A bulk donor with spin–orbit coupling along one axis, in a Zeeman field

In effective atomic units, H = ½p² + 1.5σ_yp_z − 0.2σ_z − 1/r, with Pauli matrices σ. Enclose E, the lowest level with L_z = m = 0 and odd parity under z → −z combined with σ_z, in the 3D continuum.

Bounds, including intermediate ones, are rounded outwards (lower ones down, upper ones up). Gaps and percentages come from the printed numbers.

Without the attraction, H₀ has the lowest band ½p² − √((1.5p_z)² + 0.2²). At its minimum the spin makes an angle with the field whose cosine is 4/45, and the energy is E₀ = −1.5²/2 − 0.2²/4.5 ≈ −1.13389.

Absorbing the coupling into a matrix gauge field costs at most 2.25/2, so the diamagnetic inequality gives E ≥ −0.5 − 1.125 − 0.2 = −1.825. Giving 0.2p² to the attraction puts its lowest level in this sector, n = 1, at −0.5/0.4. Then the band of H₀ − 0.2p² starts at −1.5²/1.2 − 0.6·0.2²/4.5 ≥ −1.8804. Together, E ≥ −3.1304. From above, the trial function e^(−λr) with nℓ, spin = 1s, ↓ has ⟨H⟩ = 0.5λ² − λ + 0.2, and λ = 1 gives E ≤ −0.3.

To prove E ≥ ε, show that H − ε has no negative eigenvalue. For a share t of the kinetic energy, write H − ε = [t(p² + λ²)/2 − 1/r] + W. The bracket is diagonal in the Sturmians, which are Coulomb functions with the common exponent λ and ⟨1/r⟩ = 1. Its entries are tλn − 1, with n = radial nodes + ℓ + 1, so only the first few are negative. If W ≥ 0, then W ≥ WP(PWP)⁻¹PW for any projector P (Aronszajn), and with P on a few Sturmians that leaves a finite matrix. For one function φ, with w = ⟨s, Wφ⟩ on each Sturmian s, the determinant changes sign, so that one negative eigenvalue is lifted, if ⟨φ, Wφ⟩ + Σw²/(tλn − 1) < 0. Sturmians left out of a table have w = 0.

Take t = 0.28, λ = 2.2 and ε = −2.25. Then the band of H₀ − 0.14p² starts at −1.5²/1.44 − 0.72·0.2²/4.5 = −1.5689. That is at least ε + tλ²/2 = −1.5724, so W ≥ 0. For the single Sturmian φ with nℓ, spin = 1s, ↓,
  Wφ = [1.584/r − 0.17 + 1.5σ_yp_z − 0.2σ_z]φ.
The table has each operator's element between s and φ at λ = 1. By scaling, w is their sum with the weights −0.17/2.2 ≈ −0.077273, 1.5 and −0.2/2.2 ≈ −0.090909, plus 1.584 for s = φ.
s (nℓ, spin) | overlap | σ_yp_z | σ_z | w | tλn − 1 | w²/(tλn − 1)
1s, ↓ | 1 | 0 | −1 | 1.598 | −0.384 | −6.650
2s, ↓ | −√2/2 | 0 | √2/2 | −0.009642 | 0.232 | 4.0e-4
2p, ↑ | 0 | √2/2 | 0 | 1.061 | 0.232 | 4.852
The last column and ⟨φ, Wφ⟩ = 1.598 add up to −0.20 < 0. That lifts the bracket's only negative entry, so E ≥ −2.25.

Now P takes all Sturmians with n ≤ N. The upper bound is Rayleigh–Ritz's in the same shells, with its own λ, and both are checked in interval arithmetic.
N | functions | λ | t | lower | upper | gap/binding | seconds, given λ
1 | 1 | 2.1 | 0.29 | −2.31 | −0.3 | 4.2 | 0.009
2 | 3 | 2 | 0.23 | −1.98 | −1.14 | 1.7 | 0.009
3 | 6 | 1.9 | 0.2 | −1.78 | −1.43 | 0.73 | 0.009
5 | 15 | 1.9 | 0.163 | −1.650 | −1.587 | 0.13 | 0.01
7 | 28 | 1.9 | 0.155 | −1.6215 | −1.6120 | 0.020 | 0.01
10 | 55 | 1.9 | 0.154 | −1.61682 | −1.61636 | 9.5e-4 | 0.02
14 | 105 | 1.9 | 0.154 | −1.6166044 | −1.6165982 | 1.3e-5 | 0.03
20 | 210 | 1.9 | 0.15 | −1.6166016759 | −1.6166016677 | 1.7e-8 | 0.05
λ and t are only roughly tuned in each row, so a row can do worse than an earlier bound. With E₀ = −2041/1800, the binding energy obeys 0.4827127788 ≤ E₀ − E ≤ 0.4827127871, and relative gaps use its lower end. The earlier lower bounds fall short of the best upper one by 43% (diamagnetic inequality), 314% (shared kinetic energy) and 131% (one-function projection).

Perturbation theory from −1/2 adds 0.2 at first order, and −1.125 (ℓ = 1) at second order. Its total, −1.425, is above the best upper bound by 40% of the binding energy.

Keeping only the lowest angular momenta, at N = 14 and the same λ, with t searched afresh:
max ℓ | its weight in ψ at N = 20 (uncertified) | lower | upper
0 | 0.2606 | −2.24 | −0.3
1 | 0.3813 | −1.97 | −1.18
2 | 0.1903 | −1.78 | −1.46
3 | 0.1043 | −1.690 | −1.559
4 | 0.0377 | −1.647 | −1.594

The best Ritz function's moments (uncertified), with the first trial's in brackets, are ⟨1/r⟩ ≈ 0.950 (1.00), ⟨r⟩ ≈ 1.56 (1.50), ⟨σ_yp_z⟩ ≈ −1.52 (0) and ⟨σ_z⟩ ≈ 0.0103 (−1.00).

Other levels, bounded the same way:
sector | level | lower | upper | level − E ≥ | ≤
m = 0, even parity | 1 | −1.65462 | −1.65461 | −0.03802 | −0.03800
m = 1, even parity | 1 | −1.25933 | −1.25930 | 0.35727 | 0.35731
m = 1, odd parity | 1 | −1.25892 | −1.25889 | 0.35768 | 0.35772

The sector's lowest level of H + gσ_z is concave in g, and its slope is the mean ⟨σ_z⟩. So the chords between lower bounds at ±g and E ≤ −1.6166016677 enclose that mean.
g | lower at g | lower at −g | mean ≥ | ≤
0.06 | −1.6169209753 | −1.6181467584 | −0.006 | 0.026
0.006 | −1.6165494515 | −1.6166725447 | 0.0087 | 0.0119
0.0006 | −1.6165956142 | −1.6166079240 | 0.01008 | 0.01043